Pairing of 28 active nucleons in orbits of a spherical Nilsson potential: quasi-spin bounds

Above a frozen core, the model keeps seven levels (0i13/2, 1f7/2, 1f5/2, 2p3/2, 2p1/2, 0j15/2, 0i11/2) at ε = 0, 0.1, 3.4, 3.9, 5.3, 5.8, 6.2 MeV, with room for 7, 4, 3, 2, 1, 8, 6 time-reversed pairs. Of the 28 nucleons, one in 1f5/2 and one in 0i11/2 stay unpaired (seniority 2), and their fixed energy 9.6 is left out. With p_j pairs in level j, and S₊ = Σ S_j₊ creating a pair in any state,
H = 0.2 p₂ + 6.8 p₃ + 7.8 p₄ + 10.6 p₅ + 11.6 p₆ + 12.4 p₇ − G S₊S₋, G = 0.1 MeV.
Bound the lowest energy E in this sector.

Bounds are rounded outwards (lower ones down, upper ones up), and the terms that go into them to the safe side. Gaps come from the printed numbers, unless stated otherwise.

Blocking leaves Ω = 7, 4, 2, 2, 1, 8, 5 places for 13 pairs. The levels are quasi-spins 7/2, 2, 1, 1, 1/2, 4, 5/2, with S_j₊S_j₋ = p_j(Ω_j − p_j + 1). The Fermi sea p = (7, 4, 2, 0, 0, 0, 0) gives E ≤ 14.4 − 0.1·(7·1 + 4·1 + 2·1) = 13.1. The total quasi-spin is ≤ 29/2, so its Casimir gives S₊S₋ ≤ 13·17 = 221 and E ≥ 14.4 − 0.1·221 = −7.7. The state φ that attains 221 fills each level to 13/29, and has energy (13/29)·195.4 − 22.1 ≤ 65.494.

Schur complement. The state φ draws 13 of 29 places without replacement, so its energy variance is (13·16/28)·[2171.96/29 − (195.4/29)²] ≤ 219.1092. Orthogonal to φ the quasi-spin is ≤ 27/2, so S₊S₋ ≤ 12·16 and H ≥ 14.4 − 0.1·192 = −4.8. With φ's energy rounded down, the lower root of (65.4931 − E)(−4.8 − E) = 219.1092 gives E ≥ −7.790.

Cauchy–Schwarz. With weights w = 0.278, 0.211, 0.149, 0.116, 0.022, 0.145, 0.079 of sum 1, S₊S₋ ≤ Σ S_j₊S_j₋/w_j, so H ≥ Σ f_j(p_j) with convex f_j:
f₁ = −(0.1/0.278) p(8 − p), increments −2.518, −1.799, −1.079, −0.360, 0.360, 1.079, 1.799
f₂ = 0.2 p − (0.1/0.211) p(5 − p), increments −1.696, −0.748, 0.200, 1.148
f₃ = 6.8 p − (0.1/0.149) p(3 − p), increments 5.458, 6.800
f₄ = 7.8 p − (0.1/0.116) p(3 − p), increments 6.076, 7.800
f₅ = 10.6 p − (0.1/0.022) p(2 − p), increments 6.055
f₆ = 11.6 p − (0.1/0.145) p(9 − p), increments 6.083, 7.462, 8.841, 10.221, 11.600, 12.979, 14.359, 15.738
f₇ = 12.4 p − (0.1/0.079) p(6 − p), increments 6.071, 8.603, 11.134, 13.666, 16.197
The 13 smallest increments end at 6.055 (next: 6.071) and give p = (7, 4, 1, 0, 1, 0, 0), so E ≥ −2.518 − 1.0958 + 5.4577 + 0 + 6.0545 + 0 + 0 ≥ 7.898.

Two-level pieces. Write H as a sum of six pieces, each with one step of the spectrum and a share of G, so that E is at least the sum of their minima. With q pairs above level k, a piece is tridiagonal in q, for two quasi-spins that Perron–Frobenius makes maximal.
k | piece | quasi-spins | q | lowest ≥
1 | 0.2 q − 0.0001 S₊S₋ | 7/2, 11 | 6 to 13 | 1.1890
2 | 6.6 q − 0.0496 S₊S₋ | 11/2, 9 | 2 to 13 | 10.7288
3 | 1 q − 0.0195 S₊S₋ | 13/2, 8 | 0 to 13 | −0.4642
4 | 2.8 q − 0.0281 S₊S₋ | 15/2, 7 | 0 to 13 | −1.2982
5 | 1 q − 0.0026 S₊S₋ | 8, 13/2 | 0 to 13 | −0.1401
6 | 0.8 q − 0.0001 S₊S₋ | 12, 5/2 | 0 to 5 | −0.0157
Piece 1 has diagonal (1.1891, 1.3876, 1.5865, 1.7858, 1.9855, 2.1856, 2.3861, 2.587) and off-diagonal −0.0001·(28, √1440, √1890, √2080, √1980, √1584, √910). Shifted by −1.1890, its pivots are 0.000100, 0.120, 0.397, 0.597, 0.796, 0.997, 1.20, 1.4 > 0.
Piece 6 has diagonal (−0.0156, 0.7839, 1.5838, 2.3841, 3.1848, 3.9859) and off-diagonal −0.0001·(√780, √1248, √1386, √1200, √720). Shifted by 0.0157, its pivots are 0.000100, 0.722, 1.60, 2.40, 3.20, 4.0 > 0.
Summing all six, E ≥ 9.999.

Pair vibrations (RPA). Close the lowest two levels, with eleven pairs and energy 0.8. Let b = S_j₋/√Ω_j above and S_j₊/√Ω_j below. Then b†b is at most the number of excitations and [b, b†] ≤ 1, so Bogoliubov's sum of squares for true bosons, if stable, still bounds H from below. The modes solve
7/z + 4/(z − 0.2) + 2/(6.8 − z) + 2/(7.8 − z) + 1/(10.6 − z) + 8/(11.6 − z) + 5/(12.4 − z) = 1/0.1.
At z = 6.3348 the left side is at most 1.10501 + 0.65202 + 4.29923 + 1.36501 + 0.23446 + 1.51942 + 0.82438 < 1/0.1, so this chemical potential is stable, and the roots below that are ≤ 0.1201 and 1.4627. Their shifts from the closed levels give the zero-point energy, and the two extra pairs count at the chemical potential, so E ≥ 0.8 + 2·6.3348 − (0.1201 − 0) − (1.4627 − 0.2) ≥ 12.086.

The projected BCS state (S₁₊ + 0.98 S₂₊ + 0.2 S₃₊ + 0.033 S₄₊ + 0.013 S₅₊ + 0.011 S₆₊ + 0.0093 S₇₊)¹³|blocked⟩/13! has a squared norm of about 0.00168, the t¹³ coefficient of (1 + t)⁷ (1 + 0.9604 t)⁴ (1 + 0.04 t)² (1 + 0.001089 t)² (1 + 0.000169 t) (1 + 0.000121 t)⁸ (1 + 0.00008649 t)⁵. It has ⟨p⟩ ≈ 6.98, 3.99, 1.84, 0.114, 0.00897, 0.0514, 0.0230 and, from unrounded values, Σ 2ε_j⟨p_j⟩ ≤ 15.1724 and ⟨S₊S₋⟩ ≥ 24.91702, so E ≤ 15.1724 − 0.1·24.91702 ≤ 12.6807. Barta's least and greatest local energies Hψ/ψ for a converged ψ > 0 (3,289 components, 0.2 s) give 12.6254 ≤ E ≤ 12.6255, with ⟨p⟩ ≈ 6.97, 3.98, 1.77, 0.190, 0.00967, 0.0514, 0.0246. That upper bound is a gain of 0.4745 MeV on the sea, of which this projected state misses 12%.

The column G = 0.1 gives the gap from each lower bound above to 12.6255, as a share of that gain. The other two use their own gains, and retuned, unrounded bounds.
method | G = 0.025 | G = 0.1 | G = 0.4 | time
Casimir | 28920% | 4284% | 188% | <1 ms
Schur | 41097% | 4303% | 159% | <1 ms
Cauchy–Schwarz | 3912% | 996% | 88% | 0.1 s
two-level pieces | 1842% | 554% | 12% | 0.3 s
bosons | 2.0% | 114% | 86% | 0.2 s